Free energy of the Ising ferromagnet on the stacked kagome lattice with two types of bond

The infinite stacked kagome lattice has sites A, B and C in each cell (x,y,z). With a bare letter meaning cell 0, the bonds of type 1 are the translates of A–B, A–B(−1,0,0), A–C, A–C(0,−1,0), B–C and B–C(1,−1,0); those of type 2 are the translates of A–A(0,0,1), B–B(0,0,1) and C–C(0,0,1). Each site has a spin + or −, and δᵢⱼ is 1 for equal spins and 0 otherwise. The Boltzmann weight has a factor (11/10)^δᵢⱼ for each bond of type 1 and 3^δᵢⱼ for each bond of type 2. Up to a shift of the energy's zero, that is H = −ΣJσᵢσⱼ with βJ₁ = 0.048 and βJ₂ = 0.549. Z sums these weights on a box of N sites with free boundaries. Bound p = lim (ln Z)/N, which is −βf per site.

Bounds are rounded outwards (lower ones down, upper ones up). Gaps and percentages come from the printed numbers.

Give the states +, − independent probabilities (7/8, 1/8) on every site. By Gibbs–Bogoliubov, p is at least any state's entropy plus its mean log weight, here 0.37677 + (25/16) ln(11/10) + (25/32) ln 3, so p ≥ 1.3839.

Order the sites by z, then y, then x, then letter, and write the weight as a product of one factor W per site, which depends on that site and on a few earlier ones, its shield. Summing over the last site turns its W into a number R(shield), and so on backwards, so each site multiplies Z by between min R and max R. Moving a positive factor from some sites in one W to their translates in another leaves p unchanged, and can make R more even. Each site is numbered 0, and its shield 1, 2, … is the first k of its list.
A: B(−1,0,0), C(0,−1,0), A(0,0,−1), C(0,0,−1), B(0,0,−1), C(1,−1,0), B(−1,1,−1), A(0,1,−1), A(1,0,−1), C(−1,0,0), B(0,−1,0), A(−1,0,0)
B: A, C(1,−1,0), B(0,0,−1), C(0,0,−1), A(1,0,−1), A(0,1,−1), C(1,0,−1), B(−1,1,−1), B(1,0,−1), C(0,−1,0), A(1,−1,0), B(−1,0,0)
C: B, A, C(0,0,−1), A(0,1,−1), B(−1,1,−1), B(0,1,−1), C(0,1,−1), C(−1,1,−1), A(−1,1,−1), C(1,−1,0), B(−1,0,0), C(0,−1,0)
Shield states are listed up to reversing all spins.

With nothing moved, only the sites that interact with site 0 matter.
A: W = (11/10)^(δ₀₁ + δ₀₂) · 3^δ₀₃, so R(+++) = 363/100 + 1 = 463/100, R(++−) = 121/100 + 3 = 421/100, R(+−+) = R(+−−) = 33/10 + 11/10 = 22/5.
B: W = (11/10)^(δ₀₁ + δ₀₂) · 3^δ₀₃, so R(+++) = 363/100 + 1 = 463/100, R(++−) = 121/100 + 3 = 421/100, R(+−+) = R(+−−) = 33/10 + 11/10 = 22/5.
C: W = (11/10)^(δ₀₁ + δ₀₂) · 3^δ₀₃, so R(+++) = 363/100 + 1 = 463/100, R(++−) = 121/100 + 3 = 421/100, R(+−+) = R(+−−) = 33/10 + 11/10 = 22/5.
Hence 421/100 × 421/100 × 421/100 ≤ e^(3p) ≤ 463/100 × 463/100 × 463/100, and 1.437 ≤ p ≤ 1.533.

At k = 3, move factors from 1,2 of A to 0,2 of B and 1,2 of C to 0,1 of B.
A: W = (11/10)^(δ₀₁ + δ₀₂) · 3^δ₀₃ · (18/17)^δ₁₂, so R(+++) = 3267/850 + 18/17 = 4167/850, R(++−) = 1089/850 + 54/17 = 3789/850, R(+−+) = R(+−−) = 33/10 + 11/10 = 22/5.
B: W = (11/10)^(δ₀₁ + δ₀₂) · 3^δ₀₃ · (17/18)^(δ₀₁ + δ₀₂), so R(+++) = 3.238 + 1 = 4.238, R(++−) = 1.079 + 3.000 = 4.079, R(+−+) = R(+−−) = 3.117 + 1.039 = 4.156.
C: W = (11/10)^(δ₀₁ + δ₀₂) · 3^δ₀₃ · (18/17)^δ₁₂, so R(+++) = 3267/850 + 18/17 = 4167/850, R(++−) = 1089/850 + 54/17 = 3789/850, R(+−+) = R(+−−) = 33/10 + 11/10 = 22/5.
Hence, rounding outwards, 22/5 × 4.079 × 22/5 ≤ e^(3p) ≤ 4167/850 × 4.238 × 4167/850, and 1.456 ≤ p ≤ 1.542.

At k = 4, move factors from 2,3 of A to 0,4 of C; 3,4 of A to 2,0 of C; 3,4 of B to 1,0 of C; 2,3 of C to 0,4 of A; 3,4 of C to 2,0 of A and 1,3 of C to 0,4 of B.
A: W = (11/10)^(δ₀₁ + δ₀₂) · 3^δ₀₃ · (15/16)^δ₂₃ · (26/27)^δ₃₄ · (15/14)^δ₀₄ · (28/27)^δ₀₂, so R(++++) = 3.641 + 0.903 = 4.544, R(+++−) = 4.534, R(++−+) = 4.344, R(++−−) = 4.304, R(+−++) = 4.503, R(+−+−) = 4.522, R(+−−+) = 4.313, R(+−−−) = 0.993 + 3.310 = 4.303.
B: W = (11/10)^(δ₀₁ + δ₀₂) · 3^δ₀₃ · (33/34)^δ₃₄ · (16/15)^δ₀₄, so R(++++) = 3.758 + 0.971 = 4.729, R(+++−) = 3.630 + 1.067 = 4.697, R(++−+) = 1.291 + 3.000 = 4.291, R(++−−) = 1.174 + 3.106 = 4.280, R(+−++) = R(+−−−) = 3.416 + 1.068 = 4.484, R(+−+−) = R(+−−+) = 3.300 + 1.173 = 4.473.
C: W = (11/10)^(δ₀₁ + δ₀₂) · 3^δ₀₃ · (16/15)^(δ₀₄ − δ₁₃) · (27/26)^δ₀₂ · (34/33)^δ₀₁ · (14/15)^δ₂₃ · (27/28)^δ₃₄, so R(++++) = 4.339, R(+++−) = 4.332, R(++−+) = 1.381 + 3.000 = 4.381, R(++−−) = 4.334, R(+−++) = 4.311, R(+−+−) = 4.330, R(+−−+) = 4.327, R(+−−−) = 1.020 + 3.290 = 4.310.
Hence, rounding outwards, 4.303 × 4.280 × 4.309 ≤ e^(3p) ≤ 4.544 × 4.729 × 4.381, and 1.457 ≤ p ≤ 1.515.

Next, arbitrary moved factors are optimized for each side separately, the lower one by a local search. The upper bound is then the Markov entropy decomposition, which replaces the entropy per site by that of a site given its shield. Gaps are relative to Δ = p − 1.3378, the gain over uniformly random states, which is 0.148 at the midpoint of the best bounds.
k | shield states | p ≥ | p ≤ | gap/Δ | time
3 | 12 | 1.459 | 1.526 | 45% | 0.1 s
4 | 24 | 1.465 | 1.509 | 30% | 0.1 s
5 | 48 | 1.4821 | 1.4897 | 5.1% | 0.2 s
6 | 96 | 1.4824 | 1.4895 | 4.8% | 0.2 s
8 | 384 | 1.4832 | 1.4885 | 3.6% | 0.5 s
10 | 1,536 | 1.4842 | 1.4875 | 2.2% | 2 s
12 | 6,144 | 1.4848 | 1.4867 | 1.3% | 17 s

Adding B(0,0,−1) for A, A(1,0,−1) for B and B(−1,1,−1) for C at k = 5 divides the gap by 5.8, while adding C(1,−1,0) for A, A(0,1,−1) for B and B(0,1,−1) for C at k = 6 removes 6.6% of it. The Bethe approximation, 1.4839, lies 0.61% of Δ below the best lower bound. At k = 8, the upper bound is 1.533 with nothing moved, no better with one-site factors, 1.4886 with pairs, no better with triples and 1.4885 with four-site factors, as with all factors.

The local distribution that attains the k = 12 upper bound has, uncertified, ⟨δᵢⱼ⟩ = 0.558 on type 1 and ⟨δᵢⱼ⟩ = 0.756 on type 2, against 0.781 and 0.781 in the product state. With the weight 3^(δᵢⱼ) changed to w^(δᵢⱼ), w = 30/11 gives p ≤ 1.4156 and w = 33/10 gives p ≤ 1.5596. As p is convex in ln w, with slope ⟨δᵢⱼ⟩ on type 2, chords to p ≥ 1.4848 prove 0.726 ≤ ⟨δᵢⱼ⟩ ≤ 0.785, averaged over bonds of type 2.